Partition function of an Ising ferromagnet on a small-world ring

Spins σ = ±1 on sites a to k have H = −ΣJσσ′ over 16 bonds.
J = 1: ab, ak, ci, df, dg, ef, fg, gh, jk
J = 2: cd
J = 3: bc, de, fj, hi, hj, ij
Bound ln Z at kT = 3.

Bounds are rounded outwards (lower ones down, upper ones up), and the gaps between them come from the printed numbers.

As a trial state, keep only the tree ab, bc, cd, de, df, fg, fj, hj, ij, jk. Correlations multiply along it, with t₁ = tanh(1/3) = 0.3215, t₂ = tanh(2/3) = 0.5828 and t₃ = tanh(1) = 0.7616, so the other bonds' J⟨σσ⟩ are: ak via bcdfj, t₁³t₂t₃²; ci via dfj, t₁t₂t₃²; dg via f, t₁²; ef via d, t₁t₃; gh via fj, t₁t₃²; hi via j, 3t₃². Gibbs–Bogoliubov adds (t₁² + t₁t₃ + 3t₃² + t₁t₃² + t₁t₂t₃² + t₁³t₂t₃²)/T to 11 ln 2 + 4 ln cosh(1/3) + 5 ln cosh(1) + ln cosh(2/3), so ln Z ≥ 11.017. Retuning the tree's correlations gives 11.500, with df moving most, to 0.80.

If a random tree contains each bond with probability ρ, then H is the mean of tree models with couplings J/ρ, and convexity bounds ln Z from above. With the two trees
ak, bc, ci, de, df, fg, fj, hi, ij, jk
ab, ak, bc, cd, dg, ef, fj, gh, hi, hj
equally likely, ln Z ≤ 11 ln 2 + 4 ln cosh(2/3) + ln cosh(1/3) + 3 ln cosh(1) + (1/2) ln cosh(4/3) + (3/2) ln cosh(2) ≤ 12.152. Weighting all spanning trees by Π|J| makes ρ = |J| times the effective resistance: it runs from about 0.35 on df to about 0.92 on bc. The unrounded values give 12.094.

Any n sites can hold Σρ ≤ n − 1, and within that limit the best ρ evens out |J|/ρ. Taking the densest part each time, and then contracting it, gives hi, hj, ij, with Σ|J| = 9 for two tree bonds; then bc, with Σ|J| = 3 for one tree bond; then de, with Σ|J| = 3 for one tree bond; then fj, with Σ|J| = 3 for one tree bond; then cd, ci, df, dg, ef, fg, gh, with Σ|J| = 8 for three tree bonds; then ab, ak, jk, with Σ|J| = 3 for two tree bonds. So ln Z ≤ 11 ln 2 + 2 ln cosh(3/2) + 3 ln cosh(1) + 3 ln cosh(8/9) + 2 ln cosh(1/2) ≤ 11.933, whatever the signs.

Splitting Z by the relative signs of some spins merges them into one, which feels the sum of their fields. Each line bounds one branch's ln Z with its own best ρ, after any constant ΣJσσ′/T among the merged spins.
d = f: field 2c + 4e + 2g + 3j; 1/3 + 10 ln 2 + 2 ln cosh(3/2) + ln cosh(4/3) + 4 ln cosh(1) + 2 ln cosh(1/2) ≤ 11.6584
d = −f: field 2c + 2e − 3j; −1/3 + 10 ln 2 + 2 ln cosh(3/2) + 3 ln cosh(1) + ln cosh(2/3) + 2 ln cosh(1/2) + ln cosh(1/3) ≤ 10.1127
d = f = i: field 3c + 4e + 2g + 3h + 6j; 1/3 + 9 ln 2 + 2 ln cosh(2) + ln cosh(4/3) + 3 ln cosh(1) + 2 ln cosh(1/2) ≤ 11.47060
d = f = −i: field c + 4e + 2g − 3h; 1/3 + 9 ln 2 + ln cosh(4/3) + 4 ln cosh(1) + 3 ln cosh(4/9) ≤ 9.30117
d = −f = i: field 3c + 2e + 3h; −1/3 + 9 ln 2 + 4 ln cosh(1) + ln cosh(2/3) + 2 ln cosh(1/2) + ln cosh(1/3) ≤ 8.14239
d = −f = −i: field c + 2e − 3h − 6j; −1/3 + 9 ln 2 + 2 ln cosh(2) + ln cosh(1) + ln cosh(2/3) + 3 ln cosh(4/9) + ln cosh(1/3) ≤ 9.53785
The table sums Z over these branches and those of further splits, giving each its own retuned tree for the lower bound. The spins are picked greedily for the upper bound, in an untimed search. Gaps are relative to ln Z − 11 ln 2, which by enumeration is 4.001.
spins merged | ln Z ≥ | ln Z ≤ | gap | time
df | 11.546 | 11.852 | 7.6% | 0.09 s
dfi | 11.571 | 11.729 | 3.9% | 0.1 s
dfih | 11.575 | 11.688 | 2.8% | 0.2 s
dfihe | 11.575 | 11.688 | 2.8% | 0.4 s
dfiheg | 11.575 | 11.688 | 2.8% | 0.8 s
dfihegj | 11.576 | 11.688 | 2.8% | 1 s
dfihegjb | 11.584 | 11.689 | 2.6% | 2 s

Of three rings of 3 bonds, none is frustrated; of two rings of 4 bonds, none is frustrated. Enumeration gives the levels −29 (×2), −25 (×6), −23 (×2), −21 (×14), … and ln Z = 11.626. Bethe's choice ρ = 1 gives 10.926, which the bounds already show to be too low. At other temperatures, without branching, ln Z is bounded as follows.
T | tree ≥ | exact | reweighted ≤
12 | 7.82 | 7.87 | 7.95
6 | 8.54 | 8.65 | 8.86
3/2 | 20.21 | 20.27 | 20.43
3/4 | 39.36 | 39.37 | 39.40